50 particles with the Yukawa repulsion exp(−2r)/r in a periodic 2D cell

50 identical classical particles lie in a periodic cell of area 50, which is a square. They and their images interact by v(r) = exp(−2r)/r. Enclose e₀, the least value of the energy per particle e.

Bounds, including those on the frustration, are rounded outwards (lower ones down, upper ones up). Gaps come from the printed bounds.

The edges are 7.071, 7.071, and the wave exp(2πik·x) with indices (n₁ n₂) has k² = q/50, where q = n₁² + n₂². Take Ewald's split v = s + w with s = ∫ exp(−τr²) exp(−1/τ) dτ/√(πτ) over τ > π, and let a hat denote the Fourier transform. Then e = b + ½ Σ s(r) + ½ Σ m ŵ(k). The first sum is over a particle's partners and images, averaged over particles, and the second over k ≠ 0, with m = |Σ exp(2πik·x)|²/2500. The constant is b = [ŵ(0) − w(0)]/2 = 0.36505. Both sums are nonnegative, so e₀ ≥ 0.3650.

A Bravais lattice fits if its reciprocal basis has integer indices with determinant ±50. The best found are:
basis | q | first three r (partners) | ½ Σ s | ½ Σ m ŵ | e, at most
(5 −5) (3 7) | 50, 58 | 1 (2), 1.077 (2), 1.166 (2) | 0.01668 | 0.01449 | 0.39623
(4 6) (7 −2) | 52, 53 | 1.02 (2), 1.03 (2), 1.208 (2) | 0.01698 | 0.01475 | 0.39678
(5 −5) (6 4) | 50, 52 | 1 (2), 1.02 (2), 1.281 (2) | 0.01829 | 0.01581 | 0.39915
(1 7) (7 −1) | 50, 50 | 1 (4), 1.414 (4), 2 (4) | 0.019292 | 0.016632 | 0.40098
None of 304 numerical descents beats the first.

Following Delsarte and Yudin, move a function g(x) = Σ g_k cos(2πk·x)/50 from the first sum to the second. Both stay nonnegative if g lies below s summed over images and g_k ≥ −ŵ(k), and the bound rises by [g₀ − g(0)]/2. Linear programs find g, and Taylor bounds on boxes prove the inequality. Gaps are relative to the 0.0312 between b and the upper bound. Unused waves have g_k = 0, so their ½ Σ m ŵ is dropped, which is listed for the best trial on the same scale. The relaxed (dual) optimum can give an unused wave an impossible m ≤ −0.002, and the first with k² < 5.5 is named.
q up to | waves | lower bound | gap | dropped | violated | seconds
16 | 48 | 0.3668 | 94% | 46% | m(4 1) = −0.39 | 0.2
32 | 100 | 0.3763 | 64% | 46% | m(5 3) = −0.37 | 0.3
53 | 176 | 0.3799 | 52% | 20% | m(6 6) = −0.18 | 0.6
109 | 348 | 0.39358 | 8.5% | under 0.1% | m(8 7) = −0.15 | 0.7
164 | 516 | 0.39403 | 7.1% | under 0.1% | m(12 5) = −0.069 | 1.3
250 | 792 | 0.39405 | 7.0% | under 0.1% | m(16 0) = −0.017 | 1.2
So 0.39405 ≤ e₀ ≤ 0.39623.

Some waves of the best certificate, with m averaged over those related by symmetry (uncertified; 0 means zero within the solvers' tolerance):
indices | number | q | k | ŵ | ŵ + g_k | m, relaxed | m, trial
(1 0) | 4 | 1 | 0.141 | 1.10 | 1.14 | 0 | 0
(1 1) | 4 | 2 | 0.200 | 0.920 | 0.953 | 0 | 0
(2 0) | 4 | 4 | 0.283 | 0.671 | 0.695 | 0 | 0
(6 1) | 8 | 37 | 0.860 | 0.0234 | 0.00984 | 0 | 0
(6 2) | 8 | 40 | 0.894 | 0.0182 | 0.00600 | 0 | 0
(5 4) | 8 | 41 | 0.906 | 0.0168 | 0.00481 | 0 | 0
(6 3) | 8 | 45 | 0.949 | 0.0121 | 0.0021 | 0 | 0
(7 0) | 4 | 49 | 0.990 | 0.00880 | 0.00015 | 0 | 0
(5 5) | 4 | 50 | 1.000 | 0.00812 | 0.00019 | 0 | 0.50
(7 1) | 8 | 50 | 1.000 | 0.00812 | 0 | 0.028 | 0
(6 4) | 8 | 52 | 1.020 | 0.00693 | 0 | 0.026 | 0
(7 2) | 8 | 53 | 1.030 | 0.00641 | 0 | 0.16 | 0
(7 3) | 8 | 58 | 1.077 | 0.00434 | 0 | 0.22 | 0.25
(6 5) | 8 | 61 | 1.105 | 0.00344 | 0 | 0.20 | 0
(8 0) | 4 | 64 | 1.131 | 0.00274 | 0 | 0.18 | 0
(7 4) | 8 | 65 | 1.140 | 0.00254 | 0.00034 | 0 | 0
(8 1) | 8 | 65 | 1.140 | 0.00254 | 0 | 0.038 | 0
(8 2) | 8 | 68 | 1.166 | 0.00202 | 0.00038 | 0 | 0.25
(6 6) | 4 | 72 | 1.200 | 0.00150 | 0.00086 | 0 | 0
(8 3) | 8 | 73 | 1.208 | 0.00139 | 0.00093 | 0 | 0
Over all waves, and from unrounded values, the trial's ½ Σ (ŵ + g_k) m is 32% of the gap, with 17% from (8 2), and its pairs' s − g is the rest.

The infinite triangular crystal has e = 0.393543. This cell provably frustrates it, by between 0.00050 and 0.0027 per particle.